Nine impenetrable particles of unequal masses

Point particles of masses 1, 4, 4, 4, 4, 1, 4, 1 and 4 keep that order in a hard box of length 1. H = −Σ(1/mᵢ)∂ᵢ², and ψ vanishes at every contact, so this is a billiard in a 9-simplex. Bound its ground energy E, in units of π².

Bounds are rounded outwards (lower ones down, upper ones up). Percentages come from the printed bounds.

Equal masses m are free fermions with E = 285/m, and adding mass lowers E, so 285/4 ≤ E ≤ 285.

Let s₀, …, s₉ be the gaps. Their product φ is positive, and its local energy Hφ/φ, whose minimum is a lower bound (Barta), is 2/(s₀s₁) + 1/(2s₁s₂) + 1/(2s₂s₃) + 1/(2s₃s₄) + 1/(2s₄s₅) + 2/(s₅s₆) + 1/(2s₆s₇) + 2/(s₇s₈) + 1/(2s₈s₉). Apply AM–GM with the weights (8, 3, 4, 4, 3, 7, 2, 7, 4)/42. The resulting monomial is least at s = (8, 11, 7, 8, 7, 10, 9, 9, 11, 4)/84, so π²E ≥ 8×42³/(4⁴·7²⁸·8²⁶·9¹⁸·10¹⁰·11²²·12⁶·16¹²)^(1/42), or E ≥ 80.90.

Dropping the kinetic energy of every (k + 1)-th particle turns it into a wall that may stand anywhere. A block between walls costs e/length², and by Hölder the blocks together cost at least (Σ∛e)³. Unequal blocks are triangles and tetrahedra, certified by finite elements. Their e and all cube roots are rounded down.

k | frozen particles | blocks' masses and e | cost
1 | 1, 3, 5, 7, 9 | (4) 1/4; (4) 1/4; (1) 1; (1) 1 | (0.629 + 0.629 + 1 + 1)³ ≥ 34.58
1 | 2, 4, 6, 8 | (1) 1; (4) 1/4; (4) 1/4; (4) 1/4; (4) 1/4 | (1 + 0.629 + 0.629 + 0.629 + 0.629)³ ≥ 43.46
2 | 1, 4, 7 | (4, 4) 5/4; (4, 1) 2.812; (1, 4) 2.812 | (1.077 + 1.411 + 1.411)³ ≥ 59.27
2 | 2, 5, 8 | (1) 1; (4, 4) 5/4; (1, 4) 2.812; (4) 1/4 | (1 + 1.077 + 1.411 + 0.629)³ ≥ 69.78
2 | 3, 6, 9 | (1, 4) 2.812; (4, 4) 5/4; (4, 1) 2.812 | (1.411 + 1.077 + 1.411)³ ≥ 59.27
3 | 1, 5, 9 | (4, 4, 4) 7/2; (1, 4, 1) 10.34 | (1.518 + 2.178)³ ≥ 50.48
3 | 2, 6 | (1) 1; (4, 4, 4) 7/2; (4, 1, 4) 6.027 | (1 + 1.518 + 1.819)³ ≥ 81.57
3 | 3, 7 | (1, 4) 2.812; (4, 4, 1) 6.327; (1, 4) 2.812 | (1.411 + 1.849 + 1.411)³ ≥ 101.9
3 | 4, 8 | (1, 4, 4) 6.327; (4, 1, 4) 6.027; (4) 1/4 | (1.849 + 1.819 + 0.629)³ ≥ 79.34

Each particle moves in k of its k + 1 rows, so E ≥ 34.58 + 43.46 ≥ 78.04, E ≥ (59.27 + 69.78 + 59.27)/2 ≥ 94.16 and E ≥ (50.48 + 81.57 + 101.9 + 79.34)/3 ≥ 104.4. From above, try Πsᵃ, with a power a for each gap.

gap | adjacent Σ1/m | a | Σ(1/m)/(2a − 1) | mean s
s₀ | 1 | 3/2 | 1/2 | 4/40 = 0.100
s₁ | 1 + 1/4 = 5/4 | 7/4 | 1/2 | 4.5/40 = 0.113
s₂ | 1/4 + 1/4 = 1/2 | 5/4 | 1/3 | 3.5/40 = 0.088
s₃ | 1/4 + 1/4 = 1/2 | 5/4 | 1/3 | 3.5/40 = 0.088
s₄ | 1/4 + 1/4 = 1/2 | 5/4 | 1/3 | 3.5/40 = 0.088
s₅ | 1/4 + 1 = 5/4 | 7/4 | 1/2 | 4.5/40 = 0.113
s₆ | 1 + 1/4 = 5/4 | 7/4 | 1/2 | 4.5/40 = 0.113
s₇ | 1/4 + 1 = 5/4 | 7/4 | 1/2 | 4.5/40 = 0.113
s₈ | 1 + 1/4 = 5/4 | 7/4 | 1/2 | 4.5/40 = 0.113
s₉ | 1/4 | 1 | 1/4 | 3/40 = 0.075

With Σ(2a + 1) = 40 and the fourth column's sum, Dirichlet's integral gives π²E ≤ 39×38×(17/4)/4. A polynomial factor improves on it:

degree | terms | E ≤ | excess over 104.4 | time
0 | 1 | 159.6 | 53% | 8 ms
1 | 10 | 158.7 | 52% | 8 ms
2 | 55 | 144.5 | 38% | 10 ms
3 | 220 | 141.3 | 35% | 0.1 s

So 104.4 ≤ E ≤ 141.3, where the lower bound is that of k = 3. The last trial state has the mean gaps (0.104, 0.114, 0.085, 0.085, 0.085, 0.115, 0.115, 0.114, 0.114, 0.069).